A particle in a polyiamond of 22 triangles

·· ·· ·· ·· ▲A ·· ▲B
▼C ▲D ▼E ▲F ▼G ▲H ▼I
▲J ▼K ▲L ▼M ▲N ▼O ▲P
▼Q ▲R ▼S ▲T ▼U ·· ··
·· ·· ·· ▼V ·· ·· ··

These equilateral triangles of side 1 are joined along their common edges. Bound the lowest eigenvalue λ₁ of the continuum −∇² with hard walls. Where is the particle?

Bounds are rounded outwards (lower ones down, upper ones up), and the tabulated levels μ are rounded down. Gaps come from the printed bounds.

The area is 11√3/2, so Faber–Krahn gives λ₁ ≥ 1.907. Along the three lattice directions, chord lengths ℓ are at most (4, 4, 4) in L; (4, 4, 3) in D, F, G, H, K, M, N, O, S and T; (4, 3, 3) in E and U. Each chord costs at least π²/ℓ², |∇ψ|² is 2/3 of the three squared derivatives' sum, and no triangle, listed or not, has a smaller Σ1/ℓ² than the first, so λ₁ ≥ (2π²/3)(1/16 + 1/16 + 1/16) ≥ 1.233.

Crouzeix–Raviart functions are linear on each triangle and match only at edge midpoints. Their lowest level μ obeys μu = 16u − 4s, where s sums u over the other edges of an edge's two triangles. By Collatz–Wielandt, the largest s/u for any positive u on the 25 inner edges bounds μ from below:

edge | u | s | s/u ≤
AG | 37 | 70 + 58 = 128 | 3.460
BI | 11 | 37 | 3.364
CD | 27 | 40 + 54 = 94 | 3.482
DE | 40 | 27 + 54 + 58 = 139 | 3.475
DK | 54 | 27 + 40 + 43 + 78 = 188 | 3.482
EF | 58 | 40 + 70 + 91 = 201 | 3.466
FG | 70 | 37 + 58 + 91 + 58 = 244 | 3.486
FM | 91 | 58 + 70 + 97 + 91 = 316 | 3.473
GH | 58 | 37 + 70 + 37 + 58 = 202 | 3.483
HI | 37 | 11 + 58 + 58 = 127 | 3.433
HO | 58 | 58 + 37 + 70 + 37 = 202 | 3.483
JK | 43 | 54 + 18 + 78 = 150 | 3.489
JQ | 18 | 43 + 18 = 61 | 3.389
KL | 78 | 54 + 43 + 97 + 78 = 272 | 3.488
LM | 97 | 91 + 78 + 78 + 91 = 338 | 3.485
LS | 78 | 78 + 97 + 43 + 54 = 272 | 3.488
MN | 91 | 91 + 97 + 70 + 58 = 316 | 3.473
NO | 70 | 58 + 91 + 58 + 37 = 244 | 3.486
NU | 58 | 91 + 70 + 40 = 201 | 3.466
OP | 37 | 58 + 70 = 128 | 3.460
QR | 18 | 18 + 43 = 61 | 3.389
RS | 43 | 78 + 18 + 54 = 150 | 3.489
ST | 54 | 78 + 43 + 40 + 27 = 188 | 3.482
TU | 40 | 58 + 54 + 27 = 139 | 3.475
TV | 27 | 54 + 40 = 94 | 3.482

So μ ≥ 16 − 4×150/43 = 88/43, from JK and RS. Liu's bound 1/λ₁ ≤ 1/μ + (0.1893h)² allows for what such functions miss on triangles of side h. With h = 1 it gives λ₁ ≥ 1.906. From above, take a continuous piecewise linear ψ with these values on the lattice with h = 1/2, where dots lie on the wall:

                     ·       ·
                   ·   ·   ·   ·
 ·   ·   ·   ·   ·   3   ·   1   ·
   ·   3   7   9   9   7   3   ·
     ·   9  14  15  12   7   ·
   ·   7  14  17  15   9   3   ·
 ·   4  10  14  14   9   ·   ·   ·
   ·   4   7   9   7   ·
     ·   ·   ·   3   ·
               ·   ·
                 ·

With Σψ² = 2625 and Σψψ′ = 6651 over neighbouring pairs, λ₁ ≤ 32(7875 − 6651)/(7875 + 6651) ≤ 2.697. On finer meshes, the same two methods give:

h | edges | μ | lower | upper | gap/upper | time
1/2 | 116 | 2.354 | 2.305 | 2.691 | 14% | 7 ms
1/4 | 496 | 2.4415 | 2.428 | 2.550 | 4.8% | 10 ms
1/8 | 2048 | 2.471 | 2.467 | 2.508 | 1.6% | 30 ms
1/16 | 8320 | 2.481 | 2.480 | 2.494 | 0.56% | 0.3 s (also bounding λ₂ to λ₅)

Given λ₂ ≥ 5.22 from the last mesh, Lehmann–Goerisch with 2313 quartic functions narrows this to 2.487078 ≤ λ₁ ≤ 2.487121.

From the largest down, the probabilities in the best trial state, and in brackets those of the Crouzeix–Raviart eigenvector at h = 1 (both uncertified), are M 18.3% (16.1%), L 16.6% (13.6%), F 9.8% (10.2%), N 9.8% (10.2%), K 8.2% (6.9%), S 8.2% (6.9%), G 3.8% (5.9%), O 3.7% (5.9%), D 3.6% (3.3%), T 3.6% (3.3%), E 3.1% (3.1%), U 3.1% (3.1%) and the other ten together 8.2% (11.5%).